Zero-point isotope shift between ¹⁰B²⁰⁸Pb and ¹¹B²⁰⁸Pb

The ⁴Σ⁻ state of ¹⁰B²⁰⁸Pb, not rotating and with electron spin ignored, is modelled in cm⁻¹ on the whole line by

H = −3.4587 d²/dx² + V, V = 20170y² + 800y³ + 800y⁴ − 400y⁵, y = 1 − e⁻ˣ < 1.

Here x = 1.4(r − 2.261) for a bond length r in Å, and the reduced mass 9.55301 u gives the kinetic coefficient K = 3.4587. V was fitted to CCSD(T)/def2-TZVPP energies from 1.99 to 2.75 Å (rms error 3 cm⁻¹ about its unrounded minimum) and made to keep a single well outside that range; the rounded numbers define H.

For ¹¹B²⁰⁸Pb (reduced mass 10.4558 u) V is the same and K = 3.16006. With E(K) the lowest eigenvalue, bound Δ = E(3.4587) − E(3.16006), and the rms spread of r in ¹⁰B²⁰⁸Pb. All claims are about this model, not about experiment.

Bounds, including derived ones and any figure marked "at least", are rounded outwards (lower ones down, upper ones up). Percentages of Δ come from the printed bounds, and ⟨V⟩ is the printed upper bound less the kinetic energy.

Sturm's theorem gives V ≥ 20023(y + 0.0002)² − 0.1, a Morse curve, so at each K used below

E(K) ≥ 1.0002√(20023K) − K/4 − 0.1.

This is 262.24 for ¹⁰B²⁰⁸Pb and 250.70 for ¹¹B²⁰⁸Pb. The state exp(−px − be⁻ˣ) has kinetic energy Kp/2. For ¹⁰B²⁰⁸Pb, p = 75.93 and b = 76.4 give 131.30955 and ⟨V⟩ ≈ 132.08504, so E ≤ 263.39459, with energy variance 0.9315. For ¹¹B²⁰⁸Pb, p = 79.53 and b = 80 give 125.65979 and ⟨V⟩ ≈ 126.13766, so E ≤ 251.79745, with energy variance 0.9348. From V ≥ 20000y², the next levels are at least 781.2 and 747. Temple's inequality subtracts 0.9315/517.81 and 0.9348/495.20, leaving the lower bounds 263.39278 and 251.79555.

Subtracting gives 10.4 ≤ Δ ≤ 12.7 with the Morse bound. But H is linear in K, so E(K) is concave, and the slope Δ/0.29864 lies between those of chords reaching a distance h further out on either side, to fictitious masses. Errors in E are then multiplied by 0.29864/h, while curvature costs more as h grows. With h = 0.5, the Morse formula gives E(3.9587) ≥ 280.5 and E(2.66006) ≥ 230.06, so

(280.5 − 263.39459)/0.5 ≤ Δ/0.29864 ≤ (251.79745 − 230.06)/0.5, or 10.2 ≤ Δ ≤ 13.0.

The table repeats this with three grades of bound on E, each also calculated at the fictitious masses. The last multiplies the trial state by a sextic in y (7 ms per mass), which gives [263.3939737, 263.3939738] and [251.7968178, 251.7968179] for the two real ones.

Δ from | Morse | Temple | Temple, 7 functions
subtraction | [10.4, 12.7] | [11.5953, 11.5991] | [11.5971558, 11.5971560]
h = 2 | [9.8, 14.9] | [10.0, 14.8] | [10.0, 14.8]
h = 0.5 | [10.2, 13.0] | [10.9, 12.4] | [10.9, 12.4]
h = 0.1 | [7.7, 15.2] | [11.25, 11.97] | [11.25, 11.97]
h = 0.03 | [−1, 23] | [11.29, 11.92] | [11.31, 11.90]
h = 0.006 | [−47, 67] | [11.24, 11.96] | [11.33, 11.88]

With the Morse bound, subtraction (20% of Δ) beats the best chords (24%, at h = 0.5). With Temple's, subtraction (0.033% of Δ) beats the best chords (5.4%, at h = 0.03). With 7 functions, subtraction (1.7×10⁻⁶% of Δ) beats the best chords (4.7%, at h = 0.006). The table's best ends give 11.5971558 ≤ Δ ≤ 11.5971560 cm⁻¹. The harmonic rule √20170·(√3.4587 − √3.16006) = 11.6603 is too high by at least 0.063; less the Morse term 0.29864/4 it is 11.5856, too low by at least 0.011.

The slope dE/dK is ⟨−d²/dx²⟩. Chords to K = 3.4587 ± 0.003, with 11 functions, put it between 37.9631 and 37.9797, so Heisenberg's inequality gives Var x ≥ 1/(4·37.9797). In the other direction, the sum rule Σₙ(Eₙ − E₀)|x₀ₙ|² = 3.4587 gives Var x ≤ 3.4587/(E₁ − E₀). From V ≥ 20000y², E₂ ≥ 1293, and Lehmann's method with 10 functions proves E₁ − E₀ ≥ 522.123. Dividing by the scale 1.4 Å⁻¹, the rms spread of r in ¹⁰B²⁰⁸Pb lies in [5.795, 5.814] pm. A grid solution has 5.805 pm, with 0.61% of the sum rule beyond n = 1 (both uncertified). The harmonic value 5.7797 pm is too low by at least 0.015 pm.

Gaps and ratios use the printed bounds unless stated. Intermediate decimals and uncertified values are each rounded from full precision.